Necessary and sufficient conditions for the well (1 + 2r)e^(−r) to bind

In the continuum in three dimensions, H = −∇² − g v(r) (ħ = 1, mass ½), with v(r) = (1 + 2r)e^(−r). For angular momenta ℓ = 0, 1, 3, 4, 5, 6 and 15, bound the coupling at which the first bound state appears.

Bounds and their coefficients are rounded outwards (lower bounds down, sufficient couplings up). The table of lower bounds and the errors come from the printed numbers.

With t = ln r and λ = ℓ + ½, a sector binds exactly when some w(t), which stands for √r times the radial function, has ∫(w′² + λ²w²) dt < g∫q w² dt, where q = r²v. Hölder's inequality and the sharp Sobolev inequality on the line then require g^p I(p) ≥ C(2λ)^(2p−1), with I(p) = ∫q^p dt and C = p^p Γ(p)²/((p − 1)^(p−1) Γ(2p)) (Glaser–Martin–Grosse–Thirring). p = 1 is Bargmann's condition.

I(1) = ∫ [(r + 2r²)e^(−r)] dr = 1 + 4 = 5, so g ≥ 2λ/5
I(5/4) = ∫ r^(3/2) (1 + 2r)^(5/4) e^(−5r/4) dr ≈ 5.90114, so g ≥ 0.62318λ^(6/5)
I(3/2) = ∫ r²(1 + 2r)^(3/2) e^(−3r/2) dr ≈ 7.13138, so g ≥ 0.68928λ^(4/3)
I(2) = ∫ [(r³ + 4r⁴ + 4r⁵)e^(−2r)] dr = 3/8 + 3 + 15/2 = 87/8 = 10.875, so g ≥ 0.70030λ^(3/2)
I(3) = ∫ [(r⁵ + 6r⁶ + 12r⁷ + 8r⁸)e^(−3r)] dr = 40/243 + 160/81 + 2240/243 + 35840/2187 = 60680/2187 ≈ 27.74577, so g ≥ 0.63784λ^(5/3)
I(4) = ∫ [(r⁷ + 8r⁸ + 24r⁹ + 32r¹⁰ + 16r¹¹)e^(−4r)] dr = 315/4096 + 315/256 + 8505/1024 + 14175/512 + 155925/4096 = 77175/1024 ≈ 75.3662, so g ≥ 0.58236λ^(7/4)
I(6) = ∫ [(r¹¹ + 12r¹² + 60r¹³ + 160r¹⁴ + 240r¹⁵ + 192r¹⁶ + 64r¹⁷)e^(−6r)] dr ≈ 607.612, so g ≥ 0.51265λ^(11/6)
p → ∞ is Hardy's bound. q peaks at r ≈ 2.85, where dq/dr = r(2 + 5r − 2r²)e^(−r) vanishes, and q ≤ 7001/2224 gives g ≥ 0.31766λ².

The resulting lower bounds on g are:
ℓ | p = 1 | 5/4 | 3/2 | 2 | 3 | 4 | 6 | ∞
0 | 0.200 | 0.2712 | 0.2735 | 0.247 | 0.200 | 0.173 | 0.143 | 0.0794
1 | 0.600 | 1.01 | 1.18 | 1.2865 | 1.253 | 1.18 | 1.07 | 0.714
3 | 1.40 | 2.80 | 3.66 | 4.58 | 5.146 | 5.2156 | 5.09 | 3.89
4 | 1.80 | 3.78 | 5.12 | 6.68 | 7.82 | 8.096 | 8.079 | 6.43
5 | 2.20 | 4.82 | 6.69 | 9.03 | 10.93 | 11.50 | 11.672 | 9.60
6 | 2.60 | 5.88 | 8.36 | 11.6 | 14.4 | 15.40 | 15.854 | 13.4
15 | 6.20 | 16.7 | 26.6 | 42.7 | 61.4 | 70.5 | 78.0 | 76.3

Martin's s-wave condition is g² ∫v dr ∫r²v dr ≥ 1. Here ∫v dr = 1 + 2 = 3 and ∫r²v dr = 2 + 12 = 14, so g ≥ 0.154.

Any trial w gives a sufficient coupling, the left side's integral over the right's. Calogero's has a kink at r = R, and the Sobolev optimizers are smooth.
ℓ = 0: √min(r/R, R/r) with R = 2.6 gives 1/3.1724, or 0.316. √sech(ln(r/2.5)) gives (3π/8)/4.23703, or 0.2781.
ℓ = 1: min(r/R, R/r)^(3/2) with R = 2.7 gives 3/1.7264, or 1.74. sech(3 ln(r/2.6)/2) gives 4/3.07466, or 1.3010.
ℓ = 3: min(r/R, R/r)^(7/2) with R = 2.8 gives 7/0.85599, or 8.18. sech³(7 ln(r/2.7)/6) gives (64/5)/2.44814, or 5.2285.
ℓ = 4: min(r/R, R/r)^(9/2) with R = 2.8 gives 9/0.67798, or 13.28. sech³(3 ln(r/2.7)/2) gives (576/35)/2.01452, or 8.170.
ℓ = 5: min(r/R, R/r)^(11/2) with R = 2.9 gives 11/0.55977, or 19.7. sech⁵(11 ln(r/2.7)/10) gives (512/21)/2.08355, or 11.702.
ℓ = 6: min(r/R, R/r)^(13/2) with R = 2.9 gives 13/0.47650, or 27.3. sech⁵(13 ln(r/2.8)/10) gives (6656/231)/1.81414, or 15.883.
ℓ = 15: min(r/R, R/r)^(31/2) with R = 2.9 gives 31/0.20243, or 153.2. sech⁸(31 ln(r/2.8)/16) gives (1015808/12155)/1.01002, or 82.75.

A validated node count gives the true thresholds, and relative errors are measured from the middle of its interval. The table has them for the better upper bound and for the best finite p above. Its last columns share out the latter's loss, unless that is negligible, between the two inequalities, in the true state (uncertified).
ℓ | between | upper bound's error | p | its error | Hölder's share | Sobolev's
0 | 0.27683 and 0.27684 | 0.46% | 3/2 | 1.2% | 77% | 23%
1 | 1.29631 and 1.29632 | 0.36% | 2 | 0.76% | 69% | 31%
3 | 5.22455 and 5.22456 | 0.076% | 4 | 0.17% | 72% | 28%
4 | 8.1388 and 8.1389 | 0.38% | 4 | 0.53% | 59% | 41%
5 | 11.6877 and 11.6878 | 0.12% | 6 | 0.13% | 62% | 38%
6 | 15.8715 and 15.8716 | 0.072% | 6 | 0.11% | 65% | 35%
15 | 82.109 and 82.110 | 0.78% | 6 | 5.0% | 53% | 47%